Zero-point energy of ¹²C¹⁹F⁻ from local energies

The ³Σ⁻ state of ¹²C¹⁹F⁻, not rotating and with electron spin ignored, is modelled in cm⁻¹ on the whole line by

H = −8.275 d²/dx² + V, V = 18200y² − 2800y³ + 2500y⁴, y = 1 − e⁻ˣ < 1.

Here x = 1.9(r − 1.458) for a bond length r in Å, and the reduced mass 7.3546 u gives the kinetic coefficient K = 8.275. V was fitted to CCSD(T)/def2-TZVPPD energies from 1.24 to 1.89 Å (rms error 7 cm⁻¹ about its unrounded minimum) and made to keep a single well outside that range; the rounded numbers define H.

Enclose the lowest eigenvalue E₀, and test the spectroscopic formulas for ¹²C¹⁹F⁻ against it. All claims are about this model, not about experiment.

Bounds, including any figure marked "at least", are rounded outwards (lower ones down, upper ones up). Slacks and percentages come from the printed numbers.

Expanding, V = 18200(x² − 1.154x³ + 0.9515x⁴ + …). Perturbation theory then gives levels Y₀₀ + ωₑ(v + ½) − ωₑxₑ(v + ½)², with ωₑ = 2√(8.275·18200) = 776.1572, ωₑxₑ = 8.8468 and Dunham's constant Y₀₀ = 0.5425.

A Morse curve D(y − η)² has levels (2v + 1)√(KD)(1 − η) − K(v + ½)². With D = 17438 and η = 0.00036, V minus that curve is about −0.00226 + 12.56y + 762y² − 2800y³ + 2500y⁴, which is at least −0.06 (lowest at y = −0.008). So

E₀ ≥ √(8.275·17438)·0.99964 − 8.275/4 − 0.06 ≥ 377.6.

For A = d/dx + W(y), H = K A†A + U with U = V − KW² + K(1 − y)dW/dy, so E₀ ≥ min U. A linear W repeats the Morse comparison. A term wy² in W would cancel the −2800y³ at w ≈ −3.60, and keeps U bounded below for |w| < √(2500/8.275) = 17.4. Take

W = −0.5763 + 47y − 3.57y²,
U ≈ 386.177 + 0.2665y − 54.44y² − 23.08y³ + 2395y⁴.

U has minima 385.866 at y = −0.104 and 385.867 at y = 0.109, so E₀ ≥ 385.86. That removes 94% of the Morse bound's slack. It is still 0.54 under the best upper bound below, 386.398337. In an uncertified grid solution the discarded K⟨A†A⟩ accounts for 0.0019 cm⁻¹, and the rest is the mean of U above the bound.

From above, take φ = exp(−46.48x − 47.1e⁻ˣ). Integrating by parts, 94.2⟨yⁿ⁺¹⟩ = (1.24 − n)⟨yⁿ⟩ + n⟨yⁿ⁻¹⟩, so ⟨y⟩ = 0.01316, ⟨y²⟩ = 0.01064925, ⟨y³⟩ = 0.0001936 and ⟨y⁴⟩ = 0.0003355. The kinetic energy is 8.275·46.48/2, and

E₀ ≤ ⟨H⟩ ≈ 192.3110 + 193.8163 − 0.5420 + 0.8388, at most 386.425.

The local energy Hφ/φ ≈ 386.57 + 93.54y − 157.3y² − 2800y³ + 2500y⁴ has variance σ² = 66.669. Also V ≥ 17480(y − 0.001)² − 1, which puts E₁ above 1120. Temple's inequality, E₀ ≥ ⟨H⟩ − σ²/(E₁ − ⟨H⟩), then lowers ⟨H⟩ by 66.669/(1120 − 386.425) ≈ 0.0909, to E₀ ≥ 386.333.

Now multiply φ by a polynomial F(y). Any positive ψ gives Barta's bound E₀ ≥ min Hψ/ψ, which is the factorization with W = −ψ′/ψ; a linear program chooses F for it. Temple's bound uses the F of lowest energy (Ritz's). Each slack is the distance below 386.398337, relative to the anharmonic shift |E₀ − ωₑ/2| = 1.68.

degree ≤ | Barta | slack | Temple | slack | Ritz (upper) | time
0 | −62.9 | 26700% | 386.333 | 3.9% | 386.425 | 200 ms
2 | 22.7 | 21600% | 386.338 | 3.6% | 386.424 | 400 ms
4 | none better | – | 386.398310 | 0.0016% | 386.398340 | 500 ms
6 | none better | – | 386.398335 | 0.00012% | 386.398337 | 800 ms
8 | none better | – | 386.398336 | 6.0×10⁻⁵% | 386.398337 | 6.8 s

As x → ∞ (y → 1) the local energy tends to V(1) − Kp² = 17900 − 8.275·46.48² = 22.76944 for every F that is positive at y = 1, because φ decays faster than the true state. No Barta bound of this form can pass that value.

No Barta bound in the table passes Temple's for φ alone. For ¹²C¹⁹F⁻ the best enclosure is 386.398336 ≤ E₀ ≤ 386.398337 cm⁻¹. Hence ωₑ/2 = 388.08 is too high by at least 1.6, ωₑ/2 − ωₑxₑ/4 = 385.867 is too low by at least 0.53 and ωₑ/2 − ωₑxₑ/4 + Y₀₀ = 386.4094 is too high by at least 0.011.

Gaps and ratios use the printed bounds unless stated. Intermediate decimals and uncertified values are each rounded from full precision. The final lower bound is the table's at degree 8, and the worked certificates are lower rungs.